30 free fermions in a floor plan of seven rectangles

A B · · ·
C D E F G

The lettered columns are 2, 3, 1, 2 and 1 wide, and the rows, from the top, 1 and 2 high. Spinless fermions fill the lowest 30 levels λₙ of the continuum −∇² in their union, which has hard walls. Bound each level and the total energy. Which level is sin πx sin πy?

Bounds are rounded outwards (lower ones down, upper ones up). Gaps and percentages come from the printed bounds.

With area 23, the Li–Yau bound on the sum is 2π×30²/23 ≥ 245.8. Cutting the region into rectangles, and freeing each side that isn't entirely wall, lowers every level. A rectangle's levels are π² times the sum of (half-waves/length)² along x and y:

piece | size | hard on | levels/π²
ABCD | 5×3 | left, bottom, top | (1/10)² + (1/3)² = 109/900; (3/10)² + (1/3)² = 181/900; (1/2)² + (1/3)² = 13/36; (1/10)² + (2/3)² = 409/900; (3/10)² + (2/3)² = 481/900; (7/10)² + (1/3)² = 541/900; (1/2)² + (2/3)² = 25/36; (9/10)² + (1/3)² = 829/900; (7/10)² + (2/3)² = 841/900; (1/10)² + 1 = 101/100; (3/10)² + 1 = 109/100; (1/2)² + 1 = 5/4; (9/10)² + (2/3)² = 1129/900; (11/10)² + (1/3)² = 1189/900; (7/10)² + 1 = 149/100; (11/10)² + (2/3)² = 1489/900; (1/10)² + (4/3)² = 1609/900; (13/10)² + (1/3)² = 1621/900; (9/10)² + 1 = 181/100; (3/10)² + (4/3)² = 1681/900; (1/2)² + (4/3)² = 73/36; too high: (13/10)² + (2/3)² = 1921/900
EFG | 4×2 | right, bottom, top | (1/8)² + (1/2)² = 17/64; (3/8)² + (1/2)² = 25/64; (5/8)² + (1/2)² = 41/64; (1/8)² + 1 = 65/64; (7/8)² + (1/2)² = 65/64; (3/8)² + 1 = 73/64; (5/8)² + 1 = 89/64; (9/8)² + (1/2)² = 97/64; (7/8)² + 1 = 113/64; too high: (11/8)² + (1/2)² = 137/64

Hard partitions raise every level:

piece | size | levels/π²
ABCD | 5×3 | (1/5)² + (1/3)² = 34/225; (2/5)² + (1/3)² = 61/225; (3/5)² + (1/3)² = 106/225; (1/5)² + (2/3)² = 109/225; (2/5)² + (2/3)² = 136/225; (4/5)² + (1/3)² = 169/225; (3/5)² + (2/3)² = 181/225; (1/5)² + 1 = 26/25; (4/5)² + (2/3)² = 244/225; 1 + (1/3)² = 10/9; (2/5)² + 1 = 29/25; (3/5)² + 1 = 34/25; 1 + (2/3)² = 13/9; (6/5)² + (1/3)² = 349/225; (4/5)² + 1 = 41/25; (1/5)² + (4/3)² = 409/225; (6/5)² + (2/3)² = 424/225; (2/5)² + (4/3)² = 436/225; 1 + 1 = 2; (7/5)² + (1/3)² = 466/225; (3/5)² + (4/3)² = 481/225; too high: (7/5)² + (2/3)² = 541/225
EFG | 4×2 | (1/4)² + (1/2)² = 5/16; (1/2)² + (1/2)² = 1/2; (3/4)² + (1/2)² = 13/16; (1/4)² + 1 = 17/16; (1/2)² + 1 = 5/4; 1 + (1/2)² = 5/4; (3/4)² + 1 = 25/16; (5/4)² + (1/2)² = 29/16; 1 + 1 = 2; too high: (1/4)² + (3/2)² = 37/16

Crouzeix–Raviart levels μₙ on triangles of diameter at most h give 1/λₙ ≤ 1/μₙ + (0.1893h)² (Liu). This proves λ₃₅ ≥ 23.4, which lets the Lehmann–Goerisch method turn 34 piecewise polynomial Ritz functions into lower bounds. Level by level, there are four lower bounds and two upper ones:

n | ≥ cut | ≥ enclosing 9×3 box | ≥ Liu | ≥ Lehmann | ≤ Ritz | ≤ partitioned
1 | 1.19 | 1.21 | 1.42 | 1.4300 | 1.4301 | 1.50
2 | 1.98 | 1.58 | 2.32 | 2.3364 | 2.3365 | 2.68
3 | 2.62 | 2.19 | 2.94 | 2.9554 | 2.9555 | 3.09
4 | 3.56 | 3.04 | 3.77 | 3.7926 | 3.7927 | 4.65
5 | 3.85 | 4.14 | 4.70 | 4.7303 | 4.7304 | 4.79
6 | 4.48 | 4.50 | 4.78 | 4.8022 | 4.8023 | 4.94
7 | 5.27 | 4.87 | 5.76 | 5.7927 | 5.7928 | 5.97
8 | 5.93 | 5.48 | 6.24 | 6.2909 | 6.2910 | 7.42
9 | 6.32 | 5.48 | 7.46 | 7.5254 | 7.5255 | 7.94
10 | 6.85 | 6.33 | 7.82 | 7.8942 | 7.8943 | 8.02
11 | 9.09 | 7.06 | 9.44 | 9.5306 | 9.5307 | 10.27
12 | 9.22 | 7.43 | 9.81 | 9.9162 | 9.9164 | 10.49
13 | 9.96 | 8.77 | 10.21 | 10.3110 | 10.3112 | 10.71
14 | 10.02 | 8.89 | 10.47 | 10.5729 | 10.5731 | 10.97
15 | 10.02 | 9.99 | 11.11 | 11.2238 | 11.2239 | 11.45
16 | 10.75 | 10.35 | 11.40 | 11.5281 | 11.5282 | 12.34
17 | 11.25 | 10.35 | 11.72 | 11.8506 | 11.8507 | 12.34
18 | 12.33 | 10.96 | 12.82 | 12.9872 | 12.9873 | 13.43
19 | 12.38 | 10.96 | 13.46 | 13.6333 | 13.6335 | 14.26
20 | 13.03 | 11.81 | 13.83 | 14.0264 | 14.0266 | 15.31
21 | 13.72 | 12.18 | 14.56 | 14.7677 | 14.7679 | 15.43
22 | 14.70 | 12.91 | 15.68 | 15.9168 | 15.9171 | 16.19
23 | 14.95 | 13.28 | 16.04 | 16.2791 | 16.2794 | 17.89
24 | 16.32 | 14.25 | 17.21 | 17.5060 | 17.5064 | 17.95
25 | 17.42 | 14.25 | 17.62 | 17.9143 | 17.9153 | 18.60
26 | 17.64 | 15.84 | 18.20 | 18.5187 | 18.5195 | 19.13
27 | 17.77 | 15.84 | 18.71 | 19.0270 | 19.0284 | 19.74
28 | 17.86 | 16.57 | 19.18 | 19.5347 | 19.5363 | 19.74
29 | 18.43 | 17.66 | 19.37 | 19.7384 | 19.7394 | 20.45
30 | 20.01 | 17.66 | 20.36 | 20.7720 | 20.7758 | 21.10

Below, bracketing sums the cut and partitioned columns, and the finer Liu row and the last row sum theirs. The other rows are separate runs. Rows with a polynomial degree use Lehmann–Goerisch and Ritz, on meshes that are plain or graded towards the re-entrant corners. Liu's totals are compared with the last upper bound.

method | size | total ≥ | total ≤ | gap/upper | time
bracketing | 2 and 2 pieces | 318 | 359 | 11% | –
Liu, h = 0.53 | 670 edges | 282.8 | – | 18% | 0.1 s
Liu, h = 0.13 | 11032 edges | 338.4 | – | 1.4% | 2.0 s
degree 2 | 207 functions | no bound, as Ritz value 34 is 26.54 | 363.4 | – | 20 ms
degree 3 | 484 functions | no bound, as Ritz value 34 is 23.50 | 344.5 | – | 30 ms
degree 3, graded | 586 functions | no bound, as Ritz value 34 is 23.49 | 344.4 | – | 30 ms
degree 5, graded | 1966 functions | 343.104 | 343.119 | 0.0044% | 0.2 s

The function sin πx sin πy vanishes on every grid line, so 2π² = 19.739… is an exact level. Only the enclosure of λ₂₉ contains it, so it is that level, and simple. It has 23 nodal domains, where Courant's theorem allows 29.